Exactly solvable pieces for the spin-1 Heisenberg model on the frustrated bilayer square lattice, J = (1, 1/2, 3/4)

Spins 1 sit on the infinite frustrated bilayer square lattice. Its 2D cell has two sites (A1, A2), and A1(1,0) is A1 shifted by (1,0) cells. Each cell's nine bonds form three symmetry classes:
class 1, J₁ = 1: A1–A1(1,0), A1–A1(0,1), A2–A2(1,0), A2–A2(0,1) (in a layer, making separate nets)
class 2, J₂ = 1/2: A1–A2 (rungs, making dimers)
class 3, J₃ = 3/4: A1–A2(1,0), A1–A2(−1,0), A1–A2(0,1), A1–A2(0,−1) (diagonals between the layers, making separate nets)
H = Σ J Sᵢ·Sⱼ counts each bond once, with ħ = 1. Bound the ground-state energy per site, e.

Decimal bounds are rounded outwards (lower ones down, upper ones up). Gaps and percentages come from the printed numbers.

Let cₖ be the mean of ⟨S·S⟩ over class k. The classes have 2, 1/2 and 2 bonds per site, so e = 2c₁ + (1/4)c₂ + (3/2)c₃. An operator inequality on a small piece, averaged over its symmetry copies, constrains c₁, c₂ and c₃ in any state. Minimizing e under such constraints gives a lower bound. A piece's sites are numbered as listed, and a sum of spins shares its letter with its quantum number.

Single bonds allow −2 ≤ c₁, c₂, c₃ ≤ 1, so e ≥ −15/2, with the optimum c = (−2, −2, −2).

Stars.
(a) On the five-arm star {A1, A2, A1(1,0), A1(−1,0), A1(0,1), A1(0,−1)}, K = S₂+…+S₆ and T = S₁+K give S₁·K = (1/2)T(T+1) − (1/2)K(K+1) − 1, with minimum −6 at (K, T) = (5, 4) (next −5 at (4, 3), then −4 at (3, 2)). Its bonds 1–3, 1–4, 1–5, 1–6 (class 1) and 1–2 (class 2) give 4c₁ + c₂ ≥ −6, which the last optimum's −10 violates.
(b) On the eight-arm star {A1, A1(1,0), A1(−1,0), A1(0,1), A1(0,−1), A2(1,0), A2(−1,0), A2(0,1), A2(0,−1)}, K = S₂+…+S₉ and T = S₁+K give S₁·K = (1/2)T(T+1) − (1/2)K(K+1) − 1, with minimum −9 at (K, T) = (8, 7) (next −8 at (7, 6), then −7 at (6, 5)). Its bonds 1–2, 1–3, 1–4, 1–5 (class 1) and 1–6, 1–7, 1–8, 1–9 (class 3) give 4c₁ + 4c₃ ≥ −9, which the last optimum's −16 violates.
(c) On the nine-arm star {A1, A2, A1(1,0), A1(−1,0), A1(0,1), A1(0,−1), A2(1,0), A2(−1,0), A2(0,1), A2(0,−1)}, K = S₂+…+S₁₀ and T = S₁+K give S₁·K = (1/2)T(T+1) − (1/2)K(K+1) − 1, with minimum −10 at (K, T) = (9, 8) (next −9 at (8, 7), then −8 at (7, 6)). Its bonds 1–3, 1–4, 1–5, 1–6 (class 1), 1–2 (class 2) and 1–7, 1–8, 1–9, 1–10 (class 3) give 4c₁ + c₂ + 4c₃ ≥ −10, which the last optimum's −18 violates.
By (a), (b) and (c), e = (1/8)(4c₁ + c₂) + (1/4)(4c₁ + 4c₃) + (1/8)(4c₁ + c₂ + 4c₃) ≥ −3/4 − 9/4 − 5/4 = −17/4, now at c = (−5/4, −1, −1).

Simplices.
(d) On the tetrahedron {A1, A2, A1(1,0), A2(1,0)}, T = S₁+S₂+S₃+S₄ gives S₁·S₂ + S₁·S₃ + S₁·S₄ + S₂·S₃ + S₂·S₄ + S₃·S₄ = (1/2)T(T+1) − 4, with minimum −4 at T = 0 (next −3 at 1, then −1 at 2). Its bonds 1–3, 2–4 (class 1), 1–2, 3–4 (class 2) and 1–4, 2–3 (class 3) give 2c₁ + 2c₂ + 2c₃ ≥ −4, which the last optimum's −13/2 violates.
The new optimum also rests on a piece of an earlier kind.
(e) On the four-arm star {A1, A1(1,0), A1(−1,0), A1(0,1), A1(0,−1)}, K = S₂+S₃+S₄+S₅ and T = S₁+K give S₁·K = (1/2)T(T+1) − (1/2)K(K+1) − 1, with minimum −5 at (K, T) = (4, 3) (next −4 at (3, 2), then −3 at (2, 1)). Its four bonds of class 1 give 4c₁ ≥ −5, which the last optimum's −5 just meets.
By (e), (b) and (d), e = (1/8)(4c₁) + (5/16)(4c₁ + 4c₃) + (1/8)(2c₁ + 2c₂ + 2c₃) ≥ −5/8 − 45/16 − 1/2 = −63/16, now at c = (−5/4, 1/4, −1).

Complete multipartite pieces gain nothing, as c = (−5/4, 1/4, −1) still satisfies all 9 inequalities kept for these pieces, which aren't listed here.

Pieces with weighted inner bonds.
(f) On the four-triangle windmill {A1, A1(1,0), A2(1,0), A1(−1,0), A2(−1,0), A1(0,1), A2(0,1), A1(0,−1), A2(0,−1)}, K = S₂+S₃, L = S₄+S₅, M = S₆+S₇, N = S₈+S₉, P = K+L+M+N and T = S₁+P give 2S₁·P + S₈·S₉ + S₆·S₇ + S₄·S₅ + S₂·S₃ = T(T+1) − P(P+1) + (1/2)N(N+1) + (1/2)M(M+1) + (1/2)L(L+1) + (1/2)K(K+1) − 10, with minimum −14 at (K, L, M, N, P, T) = (1, 1, 1, 1, 4, 3), (1, 1, 1, 2, 5, 4), (1, 1, 2, 2, 6, 5), (1, 2, 2, 2, 7, 6) and (2, 2, 2, 2, 8, 7) (next −13), up to swapping like groups of sites. Its four class-1, four class-2 and four class-3 bonds, counted with their weights, give 8c₁ + 4c₂ + 8c₃ ≥ −14, which the last optimum's −17 violates.
By (e), (b) and (f), e = (1/8)(4c₁) + (1/4)(4c₁ + 4c₃) + (1/16)(8c₁ + 4c₂ + 8c₃) ≥ −5/8 − 9/4 − 7/8 = −15/4, now at c = (−5/4, 1, −1).

Trial states give upper bounds.
Put the whole cell up, reversing with each step along the first or second axis. Then 4 of 4, 0 of 1 and 4 of 4 bonds are antiparallel, so c = (−1, 1, −1) and e ≤ −13/4 = −3.25.
On each antiparallel bond, with i up and j down, now apply exp(−2iθ SˣᵢSʸⱼ), and write s = sin θ, u = cos θ. These gates commute, and a partner of spin S shortens a site's mean spin by u^(2S). Summing 2S over a site's partners gives m = 16. With g = uᵐ⁻¹, a gated bond's ⟨S·S⟩ is multiplied by gᵢgⱼ + s(gᵢ + gⱼ), and any other's by u^(2S) for each partner that its ends don't share:
  c₁ = −u³⁰ − 2su¹⁵
  c₂ = 1
  c₃ = −u³⁰ − 2su¹⁵
At s = 0.06, c ≈ (−1.06414, 1, −1.06414) and e ≤ −3.4744.

Each row keeps the pieces above it, except in the last column. Gaps run from the exact fractions above to the −3.4744 of the gated state, relative to its magnitude.
pieces added | inequalities kept for these pieces (the strongest for each left side) | e ≥ | gap | e ≥ from these and single bonds
single bonds | 6 | −7.5000 | 116% | −7.5000
stars | 19 | −4.2500 | 22% | −4.2500
simplices | 1 | −3.9375 | 13% | −5.2500
complete multipartite pieces | 9 | −3.9375 | 13% | −4.5000
pieces with weighted inner bonds | 151 | −3.7500 | 7.9% | −3.7917
The last column also rests on:
  2c₁ + 2c₂ ≥ −6, from equal weights on the square {A1, A2(1,0), A2, A1(1,0)} (opposite corners first)
  4c₁ ≥ −6, from equal weights on the square {A1, A1(1,1), A1(1,0), A1(0,1)} (opposite corners first)
  8c₁ + 8c₃ ≥ −18, from equal weights on the complete bipartite graph of 2 + 8 sites {A1, A2, A1(1,0), A1(−1,0), A1(0,1), A1(0,−1), A2(1,0), A2(−1,0), A2(0,1), A2(0,−1)}
  16c₁ + 4c₂ + 4c₃ ≥ −21, from weights 4 (1–2, 1–3, 1–4, 1–5, 1–6) and 1 (2–3, 2–4, 2–5, 2–6) on the 6-site piece {A1, A2, A1(1,0), A1(−1,0), A1(0,1), A1(0,−1)}
  for simplices, e = (1/2)c₁ + (5/4)(−c₂) + (3/4)(2c₁ + 2c₂ + 2c₃) ≥ −1 − 5/4 − 3 = −21/4
  for complete multipartite pieces, e = (1/8)(2c₁ + 2c₂) + (1/16)(4c₁) + (3/16)(8c₁ + 8c₃) ≥ −3/4 − 3/8 − 27/8 = −9/2
  for pieces with weighted inner bonds, e = (7/12)(−c₂) + (1/24)(16c₁ + 4c₂ + 4c₃) + (1/6)(8c₁ + 4c₂ + 8c₃) ≥ −7/12 − 7/8 − 7/3 = −91/24
Of the inequalities kept in all rows together, 170 aren't printed above, as no bound in the table needs them.

So −3.7500 ≤ e ≤ −3.4744. The gated state leaves slack 0.7434 in (e), 0.4869 in (b) and 0.9738 in (f). Multiplied by 1/8, 1/4 and 1/16, that is 34%, 44% and 22% of the gap of 0.2756. With e ≤ −3.4744, single bonds and the lettered inequalities force −1.250 ≤ c₁ ≤ −0.698; c₂ ≥ 0.448; −1.552 ≤ c₃ ≤ −0.724.

Varying J₃ alone also uses:
  4c₃ ≥ −5, from equal weights on the four-arm star {A1, A2(1,0), A2(−1,0), A2(0,1), A2(0,−1)}
  16c₁ + 4c₂ + 4c₃ ≥ −21, as above
  20c₁ + 5c₂ + 4c₃ ≥ −26, from weights 5 (1–2, 1–3, 1–4, 1–5, 1–6) and 1 (2–3, 2–4, 2–5, 2–6) on the 6-site piece {A1, A2, A1(1,0), A1(−1,0), A1(0,1), A1(0,−1)}
The bound is then a broken line:
J₃ | optimal c | e ≥
0 to 1/10 | (−5/4, −1, 1) | −11/4 + 2J₃
1/10 to 1/8 | (−5/4, 0, −1/4) | −5/2 − (1/2)J₃
1/8 to 1/4 | (−5/4, 1/2, −3/4) | −19/8 − (3/2)J₃
1/4 to 1 | (−5/4, 1, −1) | −9/4 − 2J₃
1 to 2 | (−1, 1, −5/4) | −7/4 − (5/2)J₃